Stark shift of 1-fluoropropane at 60 kV/cm

Treat 1-fluoropropane (SMILES CCCF), with the dihedral F–C–C–C near 60°, as a rigid rotor with principal axes a, b and c, ignoring nuclear spin and any torsion or inversion (whose tunnelling can average away a component of a real dipole). Its calculated dipole (B3LYP/def2-SVPD) is 1.14 D along the a axis, 1.45 D along the b axis and 0.42 D along the c axis. With no angular momentum about the field, a state is a function of the field's direction n = (x, y, z) in the frame (a, b, c). In GHz, with its rounded rotational constants, a coupling of 0.5034 per D·kV/cm and L = −i n×∇ on the unit sphere,

H = 14.5 L_x² + 5.08 L_y² + 4.28 L_z² − 34.4x − 43.8y − 12.7z.

Bound its lowest eigenvalue E, and how well 60 kV/cm orients the dipole. All claims are about this model, not about experiment.

Bounds, including derived ones and any figure marked "at least", are rounded outwards (lower ones down, upper ones up), and the field term's minimum is rounded down. Gaps and percentages come from the printed bounds.

The field term alone gives E ≥ −57.1235. To use the kinetic energy, take Barta's bound E ≥ min Hψ/ψ with ψ = exp(k·n). The linear part of this local energy is (9.36k_x − 34.4)x + (18.78k_y − 43.8)y + (19.58k_z − 12.7)z, and the rest is −14.5(n×k)_x² − 5.08(n×k)_y² − 4.28(n×k)_z². Cancelling the linear part, with k ≈ (3.68, 2.33, 0.649), proves E ≥ −153, worse than before. The better choice k = (1.1, 1.02, 0.29) has

Hψ/ψ ≈ −24.104x − 24.644y − 7.022z − 4.88x² + 9.604xy + 3.241xz − 6.398y² + 8.578yz − 21.233z².

Add 22.45(x² + y² + z² − 1), which is zero, and complete the squares:

17.57(x + 0.2733y + 0.09223z − 0.6859)² + 14.74(y + 0.2609z − 0.6125)² + 0.06428(z − 0.6755)² − 36.276.

Done in exact fractions, this gives E ≥ −36.28.

From above, k = (1.45, 1.3, 0.37) has |⟨n⟩| = coth 2|k| − 1/(2|k|) = 0.748485, with |k| = 1.98227, and energy (0.748485/1.98227)(4.68·1.45² + 9.39·1.3² + 9.79·0.37² − 34.4·1.45 − 43.8·1.3 − 12.7·0.37). Hence E ≤ −31.89.

For a convergent ladder, keep the spherical harmonics up to J, and within the rest replace the field term by its minimum, about −57.1235. That lowers H and leaves only shell J + 1 coupled; higher shells lie above 4.28(J + 2)(J + 3) − 57.1235. At J = 0 the coupled levels solve E = −34.4²/[3(−47.76 − E)] − 43.8²/[3(−38.34 − E)] − 12.7²/[3(−37.54 − E)], and the bound is the least of all these.

J | lower | Ritz (upper) | gap/|E| | time
0 | −61 | 0 | 190% | 4 ms
1 | −44 | −26 | 56% | 5 ms
2 | −33.1 | −31.5 | 5.0% | 7 ms
3 | −32.178 | −32.116 | 0.19% | 8 ms
4 | −32.1534 | −32.1517 | 0.0053% | 7 ms
5 | −32.152849 | −32.152824 | 7.8×10⁻⁵% | 9 ms
6 | −32.152844 | −32.152842 | 6.2×10⁻⁶% | 10 ms

So the exponentials miss E by 13% from below and 0.82% from above, and the ladder passes them at J = 2 and J = 3. Second-order perturbation theory, −(34.4²/9.36 + 43.8²/18.78 + 12.7²/19.58)/3 = −78.9, is too low by at least 46. Harmonic libration about the field, with quanta 22.27 and 35.55, gives half their sum less 57.1235, or −28.21, too high by at least 3.9. Taken alone, the dipole along a gives [−18.898, −18.897], the dipole along b gives [−20.359, −20.358] and the dipole along c gives [−2.5234, −2.5233]; their sum is too low by at least 9.6.

E is concave in the field, and its slope against the relative field is −√(34.4² + 43.8² + 12.7²)⟨cos⟩, for the angle between dipole and field. At 59.4 and 60.6 kV/cm it is at least −31.72811 and −32.57833, against at most −32.15284 midway. So (−31.72811 + 32.15284)/0.01 ≤ √(34.4² + 43.8² + 12.7²)⟨cos⟩ ≤ (−32.15284 + 32.57833)/0.01, and for 1-fluoropropane ⟨cos⟩ lies in [0.7435, 0.7449]. The last Ritz state has ⟨n⟩ = (0.54, 0.505, 0.142), uncertified, for a dipole along (0.602, 0.767, 0.222). The next eigenvalue of this H, 9.36 above E without a field, lies in [−8.683378, −8.683370] by the last row's matrices, which is 23.4694 to 23.4695 above it.

Gaps and ratios use the printed bounds unless stated. Intermediate decimals and uncertified values are each rounded from full precision. The comparisons with E use the table's best bounds, which are tighter than the worked exponentials'.